# Second-order perturbation theory made rigorous with dressed annihilators: 4 electrons in 4 orbitals of uracil with its C6–O7 bond stretched to 1.35 Å

Uracil (C₄H₄N₂O₂, SMILES O=c1cc[nH]c(=O)[nH]1, with its heavy atoms numbered from the left), with its C6–O7 bond stretched from 1.20 to 1.35 Å. It lies in the xy plane. We keep 4 electrons in 4 localized RHF/6-31G orbitals, and freeze the other 54. Filled in the mean field: 1 = σ(C6–O7), 2 = p(O7). Empty: 3 = πz*(C6–O7), 4 = σ*(C6–O7).

H = Σ h_pq E_pq + ½ Σ (pq|rs) (E_pq E_rs − δ_qr E_ps), where E_pq = a†_p↑ a_q↑ + a†_p↓ a_q↓. It is defined by these rounded integrals, in units of 10 millihartree, with h_pq = h_qp and (pq|rs) = (qp|rs) = (rs|pq). Any others are zero.
h11 = −299, h22 = −236, h33 = −155, h44 = −181, h14 = 34
(11|11) = 80, (11|22) = 60, (11|33) = 50, (11|44) = 72, (22|22) = 73, (22|33) = 39, (22|44) = 59, (33|33) = 50, (33|44) = 50, (44|44) = 70
(12|12) = 5, (13|13) = 3, (14|14) = 19, (23|23) = 1, (24|24) = 3, (34|34) = 4
(11|14) = −5, (22|14) = −16, (33|14) = 5, (44|14) = −6
(12|24) = −3, (13|34) = 2

Proved bounds are rounded outwards, and the gaps between them come from the printed numbers. Means, estimates and other approximate numbers below are rounded one at a time, so a list of them can miss its exact total in the last digit, and one that shows as zero may just be small.

The aim is to bound the lowest energy E of 4 electrons from below. The plan, which follows Hastings, is to square operators that annihilate the ground state to first order in the repulsion. Write E12 for E_pq with p = 1 and q = 2, n1 = E11, T12 = E12 + E21, a1 = a_1↑ and |A|² = A†A.

## Normal order about the mean field

The mean-field determinant Φ = |2200⟩ has the energy −687, which is worked out below. Let i and j run over its filled orbitals and a and b over its empty ones, and count holes and excited electrons by x1 = 2 − n1, x2 = 2 − n2, x3 = n3 and x4 = n4. Then
H = −687 + F + V + V† + W,
where V = ½ Σ (ia|jb) E_ai E_bj excites two electrons:
V = 1.5 E31² + 9.5 E41² + 0.5 E32² + 1.5 E42²
W is the rest of the repulsion, written with operators X_pq (p ≤ q) that give zero on Φ: the de-excitations E_ia, the T_ij and T_ab, and δn_p, which is n_p less its value in Φ. It is Σ (pq|rs) X_pq† X_rs, with a factor ½ on each term in which neither X is a de-excitation. That leaves a one-electron operator F. It is the Fock operator, measured from Φ,
104 x1 + 48 x2 + 19 x3 + 59 x4
less the self-repulsion that W gives to a single hole or excited electron, which is ½ Σ_k (ik|kj) or ½ Σ_c (ac|cb), summed over the orbitals on its own side:
F = 61.5 x1 + 9 x2 − 8 x3 + 22 x4

## A trial state

H is small enough to diagonalize numerically, so we use the ground state and its energy to choose a short trial state, allowing up to seven configurations and 26 determinants in all. For an upper bound, mix these configurations, where |2200⟩ means a†_1↑ a†_1↓ a†_2↑ a†_2↓ acting on the vacuum, and so on:
φ1 = |2200⟩
φ2 = |0202⟩
φ3 = |2002⟩
The determinant |2200⟩ has the energy −2·299 − 2·236 + 80 + 73 + 4·60 − 2·5 = −687. By the Slater–Condon rules, the lower triangle of ⟨φi|H + 687|φj⟩ is
φ1: 0
φ2: 19, 226
φ3: 3, 5, 127
Take ψ = 50 φ1 − 4 φ2 − φ3. Then ⟨ψ|H + 687|ψ⟩ = −4117 and ⟨ψ|ψ⟩ = 2517, so E ≤ −687 − 4117/2517 ≤ −688.63.

For comparison, second-order perturbation theory lowers the energy by Σ (ia|jb)(2 (ia|jb) − (ib|ja))/(ε_a + ε_b − ε_i − ε_j). With the diagonal of the Fock matrix as ε, and one term for each set of orbitals, that is 9/246 + 361/326 + 1/134 + 9/214 ≈ 1.19. It is an estimate, and not a bound in either direction.

## Dropping the rest of the repulsion

W gives zero on Φ, so dropping it costs nothing at first order. But it has to be nonnegative, and the factor ½, or the rounding of the integrals, can spoil that. Here T12² has the coefficient 2.5, |E24|² has 3 and each of their cross terms −3, whose square is more than the product. Add a little of some |X|², and pay for that out of F, using |E_ia|² ≤ x_i + x_a, δn_p² ≤ 2 x_p, and T_pq² ≤ 2 x_p + 2 x_q for two filled or two empty orbitals. Where W has some to spare, it can give to F instead, because an integer q has q² ≥ ±q. We tune these amounts numerically for the best bound, together with the weights of the squares in the next section.

Since the δn add up to zero, δn4 can be eliminated, and an exact Cholesky factorization of the coefficients then shows that
W + 4.5|E14|² + 0.7|E24|² − 0.4 δn1² − 2.8 δn2² ≥ 0.
The terms after W are at most 4.1 x1 − 2.1 x2 + 5.2 x4, which comes out of F.

## Dressing the annihilators

To first order the ground state is (1 − ½ Σ t_iajb E_ai E_bj) Φ, for some amplitudes t. To that order it is annihilated by a_a + θ_a and by a_i† + θ_i, where
θ_a = Σ t_iajb a_i E_bj (summed over i, j, b) and θ_i = −Σ t_iajb a_a† E_bj (summed over a, j, b).
Square each of these with a weight w_p, and add its partner w_p |θ_p†|², and the same for spin down. The squares contain w_p x_p, which comes out of F. Their cross terms add up to exactly V + V† if
t_iajb = (ia|jb)/(w_i + w_a + w_j + w_b).
What remains is the anticommutator w_p (θ†θ + θθ†), in which the partner has cancelled the terms with six fermion operators. To bound it, expand θ = Σ c_m m, where each m is a different product of three operators that create holes or excited electrons. Each m†m + mm† is at most 1. If m and m′ have no factor in common, m† anticommutes with m′. If they share one or two factors, their cross terms are at most ½ |c c′| or |c c′| times the number of holes and excited electrons in the spin orbitals that they don't share.

The constants add up to the second-order formula with w_a in place of ε_a and −w_i in place of ε_i, so the weights should be as large as F allows. Its coefficients of x, after paying for W, are (57.4, 11.1, −8, 16.8). There are as many holes as excited electrons, so a chemical potential can move any amount from one side to the other. Only the sums w_i + w_a matter, and the tightest limit is about w2 + w3 ≤ 3.1. It can be worth exceeding a limit, but then the leftover one-electron operator goes negative, and that is paid for below. To avoid that, some must also be kept back for the cross terms, and a term b T_pq between two filled or two empty orbitals needs the amounts kept back from them to have a product of about b² or more. We alternate between tuning and adjusting what is kept back for the cross terms, and stop after three adjustments. Tuning the weights numerically, together with the changes to W, gives
w1 = 47, w2 = 1.3, w3 = 1.3, w4 = 26
The second-order formula then gives 9/96.6 + 361/146 + 1/5.2 + 9/54.6 ≈ 2.92.
With Σ for the sum over the two spins, and rounding up,
θ1 = −(3/96.6) a3†E31 − (19/146) a4†E41
47 Σ (θ1†θ1 + θ1θ1†) ≤ 1.69 + 0.19 x3 + 0.19 x4
θ2 = −(1/5.2) a3†E32 − (3/54.6) a4†E42
1.3 Σ (θ2†θ2 + θ2θ2†) ≤ 0.11 + 0.02 x3 + 0.02 x4
θ3 = (3/96.6) a1E31 + (1/5.2) a2E32
1.3 Σ (θ3†θ3 + θ3θ3†) ≤ 0.1 + 0.01 x1 + 0.01 x2
θ4 = (19/146) a1E41 + (3/54.6) a2E42
26 Σ (θ4†θ4 + θ4θ4†) ≤ 1.04 + 0.19 x1 + 0.19 x2

Subtracting all this leaves the one-electron operator
10.2 x1 + 9.6 x2 − 9.51 x3 − 9.41 x4
It is zero in Φ. Filling the lowest eigenvectors of its matrix, with their eigenvalues bounded in exact arithmetic, shows that it is never below 0. Hence
E ≥ −687 − 1.69 − 0.11 − 0.1 − 1.04 = −689.94

The lower bound is at most 1.31 below the upper bound. Evaluating each nonnegative part in ψ shows where that slack lies.

| part | slack |
| --- | --- |
| the squares of the dressed operators | 0.72 |
| their partners | 0.02 |
| the bounds on the anticommutators | 0.02 |
| the dropped W, and the bounds on the terms added to it | 0.54 |
| the leftover one-electron operator | 0.01 |

We also tried keeping parts of |E14|² and |E23|² back from W and dressing them too, but that raised the bound by only about 0.03, so we stay with the simpler proof. For such a try we roughly estimate each de-excitation's gain, and take up to four, in the order of their orbitals, from those whose estimates are over 8% of the largest.

## Result

So −689.94 ≤ E ≤ −688.63 is proved for this Hamiltonian. The window is 1.31 wide (about 13 millihartree), against the 1.63 by which the upper bound lies below the mean-field determinant. Diagonalizing in floating point gives E ≈ −688.68, which isn't part of the proof.

# The same method for 4 electrons in 5 orbitals of borirene with its B–H4 bond stretched to 1.35 Å

Borirene (C₂H₃B, SMILES B1C=C1, with its heavy atoms numbered from the left), with its B–H4 bond stretched from 1.15 to 1.35 Å. Bond lengths in Å: B–C2, B–C3 1.48. We keep 4 electrons in 5 localized RHF/cc-pVDZ orbitals, and freeze the other 16. Filled in the mean field: 1 = π(B–C2–C3), 2 = σ(B–H4). Empty: 3 = σ*(B–H4), 4 = p(B), 5 = π*(C2–C3).

H = Σ h_pq E_pq + ½ Σ (pq|rs) (E_pq E_rs − δ_qr E_ps), where E_pq = a†_p↑ a_q↑ + a†_p↓ a_q↓. It is defined by these rounded integrals, in units of 10 millihartree, with h_pq = h_qp and (pq|rs) = (qp|rs) = (rs|pq). Any others are zero.
h11 = −134, h22 = −160, h33 = −98, h44 = −112, h55 = −95, h14 = −8, h23 = −6
(11|11) = 43, (11|22) = 24, (11|33) = 26, (11|44) = 36, (11|55) = 44, (22|22) = 59, (22|33) = 57, (22|44) = 37, (22|55) = 21, (33|33) = 60, (33|44) = 39, (33|55) = 23, (44|44) = 44, (44|55) = 33, (55|55) = 50
(14|14) = 6, (15|15) = 11, (23|23) = 14, (24|24) = 3, (34|34) = 3, (45|45) = 4
(11|14) = −4, (11|23) = 5, (22|14) = 6, (22|23) = −3, (33|14) = 7, (33|23) = −4, (44|14) = 5, (44|23) = 8, (55|14) = −7, (55|23) = 4
(12|24) = 1, (12|34) = 1, (13|24) = 1, (13|34) = 1, (14|23) = 2, (15|45) = −6, (24|34) = 3

The aim is to bound the lowest energy E of 4 electrons from below.

## Normal order about the mean field

The mean-field determinant Φ = |22000⟩ has the energy −390, which is worked out below. Let i and j run over its filled orbitals and a and b over its empty ones, and count holes and excited electrons by x1 = 2 − n1, x2 = 2 − n2, x3 = n3, x4 = n4 and x5 = n5. Then
H = −390 + F + V + V† + W,
where V = ½ Σ (ia|jb) E_ai E_bj excites two electrons:
V = E31E42 + 3 E41² + 2 E41E32 + 5.5 E51² + 7 E32² + 1.5 E42²
W is the rest of the repulsion, written with operators X_pq (p ≤ q) that give zero on Φ: the de-excitations E_ia, the T_ij and T_ab, and δn_p, which is n_p less its value in Φ. That leaves a one-electron operator F. It is the Fock operator, measured from Φ,
43 x1 + 53 x2 + 54 x3 + 25 x4 + 24 x5 − T14 + T23
less the self-repulsion that W gives to a single hole or excited electron, which is ½ Σ_k (ik|kj) or ½ Σ_c (ac|cb), summed over the orbitals on its own side:
F = 21.5 x1 + 23.5 x2 + 22.5 x3 − 0.5 x4 − 3 x5 − T14 + T23

## A trial state

H is small enough to diagonalize numerically, so we use the ground state and its energy to choose a short trial state, allowing up to seven configurations and 26 determinants in all. For an upper bound, mix these configurations, where |↑↓↑↓0⟩ means a†_1↑ a†_2↓ a†_3↑ a†_4↓ acting on the vacuum, and so on:
φ1 = |22000⟩
φ2 = |02002⟩
φ3 = |20200⟩
φ4 = |02020⟩
φ5 = |↑↓↑↓0⟩ − |↑↓↓↑0⟩ − |↓↑↑↓0⟩ + |↓↑↓↑0⟩
φ6 = |20020⟩
φ7 = |00202⟩
The determinant |22000⟩ has the energy −2·134 − 2·160 + 43 + 59 + 4·24 = −390. By the Slater–Condon rules, the lower triangle of ⟨φi|H + 390|φj⟩ is
φ1: 0
φ2: 11, 73
φ3: 14, 0, 133
φ4: 6, 4, 0, 91
φ5: −6, 0, 0, 0, 386
φ6: 3, 0, 3, 0, 2, 117
φ7: 0, 14, 11, 0, 0, 0, 206
Take ψ = 200 φ1 − 29 φ2 − 21 φ3 − 11 φ4 + 3 φ5 − 5 φ6 + 3 φ7. Then ⟨ψ|H + 390|ψ⟩ = −146190 and ⟨ψ|ψ⟩ = 41473, so E ≤ −390 − 146190/41473 ≤ −393.52.

For comparison, second-order perturbation theory lowers the energy by Σ (ia|jb)(2 (ia|jb) − (ib|ja))/(ε_a + ε_b − ε_i − ε_j). With the diagonal of the Fock matrix as ε, and one term for each set of orbitals, that is 12/175 + 36/136 + 121/134 + 196/214 + 9/156 ≈ 2.21.

## Dropping the rest of the repulsion

W gives zero on Φ, so dropping it costs nothing at first order. But it has to be nonnegative, and the factor ½, or the rounding of the integrals, can spoil that. Here |E15|² has the coefficient 11, T45² has 2 and each of their cross terms −6, whose square is more than the product. Add a little of some |X|², and pay for that out of F, using |E_ia|² ≤ x_i + x_a, δn_p² ≤ 2 x_p, and T_pq² ≤ 2 x_p + 2 x_q for two filled or two empty orbitals. Where W has some to spare, it can give to F instead, because an integer q has q² ≥ ±q.

Since the δn add up to zero, δn5 can be eliminated, and an exact Cholesky factorization of the coefficients then shows that
W + 2.1 δn3² + 2 δn4² + 0.4 T12² + 0.7|E13|² + 3.8|E14|² + 1.5|E24|² + 0.8 T34² + 1.3 T45² − 0.8 δn1² − 0.3 δn2² − 0.5 δn5² − 4.6(δn2 + δn3)² ≥ 0.
Use (δn2 + δn3)² ≥ x2 − x3. The terms after W are at most 4.5 x1 − 2.6 x2 + 11.1 x3 + 13.5 x4 + 2.1 x5, which comes out of F.

## Dressing the annihilators

The constants add up to the second-order formula with w_a in place of ε_a and −w_i in place of ε_i, so the weights should be as large as F allows. Its coefficients of x, after paying for W, are (17, 26.1, 11.4, −14, −5.1). Only the sums w_i + w_a matter, and the tightest limit is about w1 + w4 ≤ 3. It can be worth exceeding a limit, but then the leftover one-electron operator goes negative, and that is paid for below. Tuning the weights numerically, together with the changes to W, gives
w1 = 1.7, w2 = 7.6, w3 = 24, w4 = 1.7, w5 = 11
The second-order formula then gives 12/35 + 36/6.8 + 121/25.4 + 196/63.2 + 9/18.6 ≈ 13.99.
With Σ for the sum over the two spins, and rounding up,
θ1 = −(1/35) a3†E42 − (6/6.8) a4†E41 − (2/35) a4†E32 − (11/25.4) a5†E51
1.7 Σ (θ1†θ1 + θ1θ1†) ≤ 3.31 + 0.09 x1 + 0.09 x2 + 0.1 x3 + 0.74 x4 + 0.65 x5
θ2 = −(2/35) a3†E41 − (14/63.2) a3†E32 − (1/35) a4†E31 − (3/18.6) a4†E42
7.6 Σ (θ2†θ2 + θ2θ2†) ≤ 1.22 + 0.19 x1 + 0.17 x2 + 0.46 x3 + 0.47 x4
θ3 = (1/35) a1E42 + (2/35) a2E41 + (14/63.2) a2E32
24 Σ (θ3†θ3 + θ3θ3†) ≤ 2.6 + 0.39 x1 + 0.37 x2 + 0.31 x3 + 0.37 x4
θ4 = (6/6.8) a1E41 + (2/35) a1E32 + (1/35) a2E31 + (3/18.6) a2E42
1.7 Σ (θ4†θ4 + θ4θ4†) ≤ 2.76 + 0.35 x1 + 0.35 x2 + 0.11 x3 + 0.11 x4
θ5 = (11/25.4) a1E51
11 Σ (θ5†θ5 + θ5θ5†) ≤ 4.13

Subtracting all this leaves the one-electron operator
14.28 x1 + 17.52 x2 − 13.58 x3 − 17.39 x4 − 16.75 x5 − T14 + T23
It is zero in Φ. Filling the lowest eigenvectors of its matrix, with their eigenvalues bounded in exact arithmetic, shows that it is never below −7.29. Hence
E ≥ −390 − 3.31 − 1.22 − 2.6 − 2.76 − 4.13 − 7.29 = −411.31

The lower bound is at most 17.79 below the upper bound.

| part | slack |
| --- | --- |
| the squares of the dressed operators | 7.99 |
| their partners | 0.18 |
| the bounds on the anticommutators | 0.29 |
| the dropped W, and the bounds on the terms added to it | 2.07 |
| the leftover one-electron operator | 7.26 |

We also tried keeping parts of |E14|², |E15|² and |E23|² back from W and dressing them too, but that raised the bound by only about 0.66, so we stay with the simpler proof.

## Result

So −411.31 ≤ E ≤ −393.52 is proved for this Hamiltonian. The window is 17.79 wide (about 178 millihartree), against the 3.52 by which the upper bound lies below the mean-field determinant. Diagonalizing in floating point gives E ≈ −393.59, which isn't part of the proof.

# The same method for one C–C π bond and two lone pairs of the acetaldehyde enolate with its C2–O bond stretched to 2.10 Å

The acetaldehyde enolate (C₂H₃O⁻, SMILES C=C[O-], with its heavy atoms numbered from the left), with its C2–O bond stretched from 1.26 to 2.10 Å. It lies in the xy plane. Bond lengths in Å: C1–C2 1.35. We keep 6 electrons in 4 localized RHF/6-31G orbitals, and freeze the other 18. Filled in the mean field: 1 = pz(O), 2 = p(O), 3 = πz(C1–C2). Empty: 4 = πz*(C1–C2).

H = Σ h_pq E_pq + ½ Σ (pq|rs) (E_pq E_rs − δ_qr E_ps), where E_pq = a†_p↑ a_q↑ + a†_p↓ a_q↓. It is defined by these rounded integrals, in millihartree, with h_pq = h_qp and (pq|rs) = (qp|rs) = (rs|pq). Any others are zero.
h11 = −2652, h22 = −2653, h33 = −1354, h44 = −1151, h13 = −11, h14 = −96, h34 = 119
(11|11) = 760, (11|22) = 685, (11|33) = 190, (11|44) = 216, (22|22) = 762, (22|33) = 189, (22|44) = 214, (33|33) = 446, (33|44) = 449, (44|44) = 503
(12|12) = 38, (13|13) = 1, (14|14) = 5, (34|34) = 132
(11|13) = −3, (11|14) = 44, (11|34) = −37, (22|13) = −2, (22|14) = 38, (22|34) = −36, (33|13) = −2, (33|14) = −15, (33|34) = 26, (44|13) = 2, (44|14) = −16, (44|34) = −32
(12|24) = 3, (13|14) = −1, (13|34) = −8, (14|34) = −1

The aim is to bound the lowest energy E of 6 electrons from below.

## Normal order about the mean field

The mean-field determinant Φ = |2220⟩ has the energy −7172, which is worked out below. Let i and j run over its filled orbitals and a and b over its empty ones, and count holes and excited electrons by x1 = 2 − n1, x2 = 2 − n2, x3 = 2 − n3 and x4 = n4. Then
H = −7172 + F + V + V† + W,
where V = ½ Σ (ia|jb) E_ai E_bj excites two electrons:
V = 2.5 E41² − E41E43 + 66 E43²
W is the rest of the repulsion, written with operators X_pq (p ≤ q) that give zero on Φ: the de-excitations E_ia, the T_ij and T_ab, and δn_p, which is n_p less its value in Φ. That leaves a one-electron operator F. It is the Fock operator, measured from Φ,
181 x1 + 181 x2 + 151 x3 + 470 x4 − 20 T13 − T14
less the self-repulsion that W gives to a single hole or excited electron, which is ½ Σ_k (ik|kj) or ½ Σ_c (ac|cb), summed over the orbitals on its own side:
F = −218.5 x1 − 219 x2 − 72.5 x3 + 218.5 x4 − 22.5 T13 − T14

## A trial state

H is small enough to diagonalize numerically, so we use the ground state and its energy to choose a short trial state, allowing up to seven configurations and 26 determinants in all. For an upper bound, mix these configurations, where |22↑↓⟩ means a†_1↑ a†_1↓ a†_2↑ a†_2↓ a†_3↑ a†_4↓ acting on the vacuum, and so on:
φ1 = |2220⟩
φ2 = |2202⟩
φ3 = |22↑↓⟩ − |22↓↑⟩
The determinant |2220⟩ has the energy −2·2652 − 2·2653 − 2·1354 + 760 + 762 + 446 + 4·685 + 4·190 + 4·189 − 2·38 − 2·1 = −7172. By the Slater–Condon rules, the lower triangle of ⟨φi|H + 7172|φj⟩ is
φ1: 0
φ2: 132, 659
φ3: 0, −116, 872
Take ψ = 50 φ1 − 10 φ2 − φ3. Then ⟨ψ|H + 7172|ψ⟩ = −67548 and ⟨ψ|ψ⟩ = 2602, so E ≤ −7172 − 67548/2602 ≤ −7197.9.

For comparison, second-order perturbation theory lowers the energy by Σ (ia|jb)(2 (ia|jb) − (ib|ja))/(ε_a + ε_b − ε_i − ε_j). With the diagonal of the Fock matrix as ε, and one term for each set of orbitals, that is 25/1302 + 2/1272 + 17424/1242 ≈ 14.0.

## Dropping the rest of the repulsion

W gives zero on Φ, so dropping it costs nothing at first order. But it has to be nonnegative, and the factor ½, or the rounding of the integrals, can spoil that. Here T12² has the coefficient 19, |E24|² has 0 and each of their cross terms 3, whose square is more than the product. Add a little of some |X|², and pay for that out of F, using |E_ia|² ≤ x_i + x_a, δn_p² ≤ 2 x_p, and T_pq² ≤ 2 x_p + 2 x_q for two filled or two empty orbitals. Where W has some to spare, it can give to F instead, because an integer q has q² ≥ ±q.

Since the δn add up to zero, δn4 can be eliminated, and an exact Cholesky factorization of the coefficients then shows that
W + 4 δn3² + 2 T13² + 9|E14|² + |E24|² − 12 δn1² − 102(δn3 + δn4)² ≥ 0.
Use (δn3 + δn4)² ≥ −x3 + x4. The terms after W are at most x1 + x2 + 114 x3 − 92 x4, which comes out of F.

## Dressing the annihilators

The constants add up to the second-order formula with w_a in place of ε_a and −w_i in place of ε_i, so the weights should be as large as F allows. Its coefficients of x, after paying for W, are (−219.5, −220, −186.5, 310.5). Only the sums w_i + w_a matter, and the tightest limit is about w2 + w4 ≤ 90.5. It can be worth exceeding a limit, but then the leftover one-electron operator goes negative, and that is paid for below. Tuning the weights numerically, together with the changes to W, gives
w1 = 6, w2 = 0, w3 = 106, w4 = 6
The second-order formula then gives 25/24 + 2/124 + 17424/224 ≈ 78.8.
With Σ for the sum over the two spins, and rounding up,
θ1 = −(5/24) a4†E41 + (1/124) a4†E43
6 Σ (θ1†θ1 + θ1θ1†) ≤ 0.6 + 0.1 x1 + 0.1 x3
θ3 = (1/124) a4†E41 − (132/224) a4†E43
106 Σ (θ3†θ3 + θ3θ3†) ≤ 73.7 + 0.6 x1 + 0.6 x3
θ4 = (5/24) a1E41 − (1/124) a1E43 − (1/124) a3E41 + (132/224) a3E43
6 Σ (θ4†θ4 + θ4θ4†) ≤ 4.7 + 0.9 x1 + 0.9 x3

Subtracting all this leaves the one-electron operator
−227.1 x1 − 220 x2 − 294.1 x3 + 304.5 x4 − 22.5 T13 − T14
It is zero in Φ. Filling the lowest eigenvectors of its matrix, with their eigenvalues bounded in exact arithmetic, shows that it is never below −0.1. Hence
E ≥ −7172 − 0.6 − 73.7 − 4.7 − 0.1 = −7251.1

The lower bound is at most 53.2 below the upper bound.

| part | slack |
| --- | --- |
| the squares of the dressed operators | 33.7 |
| their partners | 3.0 |
| the bounds on the anticommutators | 0.4 |
| the dropped W, and the bounds on the terms added to it | 15.1 |
| the leftover one-electron operator | 0.9 |
| rounding of the total and of the rows above | 0.1 |

## Dressing the de-excitations too

The squares would vanish on the ground state, to first order, if their amplitudes were right. But moving the pair from 3 to 4 has t ≈ 0.59, against 0.20 in ψ, because its denominator is too small. The dropped W contains (ia|ia) |E_ia|², which repels the state in which both electrons have moved from i to a. So keep a part k |E_ia|² back from W, and dress it as well. Between the occupations (2, 0) and (0, 2) of i and a, |E_ia|² + t (E_ai² + E_ia²) + 2t² is at least the square 2 (t, 1)ᵀ(t, 1), and elsewhere it is nonnegative. That adds 2k to the denominator D = 2 w_i + 2 w_a of this one amplitude. If all of K = (ia|ia) could be kept, the gain would be K²/D − K²/(D + 2K).

| i → a | K | D | estimated gain |
| --- | --- | --- | --- |
| 1 → 4 | 5 | 24 | 0.3 |
| 3 → 4 | 132 | 224 | 42.1 |

But the more is kept, the more it costs to keep the rest of W nonnegative. In this step we consider only the de-excitations whose estimated gains are over 8% of the largest, and at most the first four of those. Try it for 3 → 4. Tuning everything again gives k = 37 for 3 → 4.

Since the δn add up to zero, δn4 can be eliminated, and an exact Cholesky factorization of the coefficients then shows that
W − 37|E34|² + 16 δn3² + 3 T13² + 9|E14|² + |E24|² − 12 δn1² − 104(δn3 + δn4)² ≥ 0.
Use (δn3 + δn4)² ≥ −x3 + x4. Apart from those kept back, the terms after W are at most 3 x1 + x2 + 142 x3 − 94 x4, which comes out of F.

The weights from the same tuning are
w1 = 7, w2 = 0, w3 = 81, w4 = 7
for which the second-order formula gives 25/28 + 2/102 + 17424/250 ≈ 70.6.
With the new denominators in the θ,
7 Σ (θ1†θ1 + θ1θ1†) ≤ 0.5 + 0.1 x1 + 0.1 x3
81 Σ (θ3†θ3 + θ3θ3†) ≤ 45.2 + 0.5 x1 + 0.5 x3
7 Σ (θ4†θ4 + θ4θ4†) ≤ 4.4 + 0.8 x1 + 0.8 x3
37 (|E34|² + (132/250)(E43² + E34²)) ≥ −20.7

Subtracting all this leaves the one-electron operator
−229.9 x1 − 220 x2 − 296.9 x3 + 305.5 x4 − 22.5 T13 − T14
It is zero in Φ. Filling the lowest eigenvectors of its matrix, with their eigenvalues bounded in exact arithmetic, shows that it is never below −0.2. Hence
E ≥ −7172 − 0.5 − 45.2 − 4.4 − 20.7 − 0.2 = −7243

The lower bound is at most 45.1 below the upper bound.

| part | slack |
| --- | --- |
| the squares of the dressed operators | 19.1 |
| their partners | 1.9 |
| the bounds on the anticommutators | 0.3 |
| the dressed E34 | 8.6 |
| the dropped W, and the bounds on the terms added to it | 14.3 |
| the leftover one-electron operator | 0.9 |

## Result

So −7243.0 ≤ E ≤ −7197.9 is proved for this Hamiltonian. The window is 45.1 millihartree wide, against the 25.9 by which the upper bound lies below the mean-field determinant. Diagonalizing in floating point gives E ≈ −7198.1, which isn't part of the proof.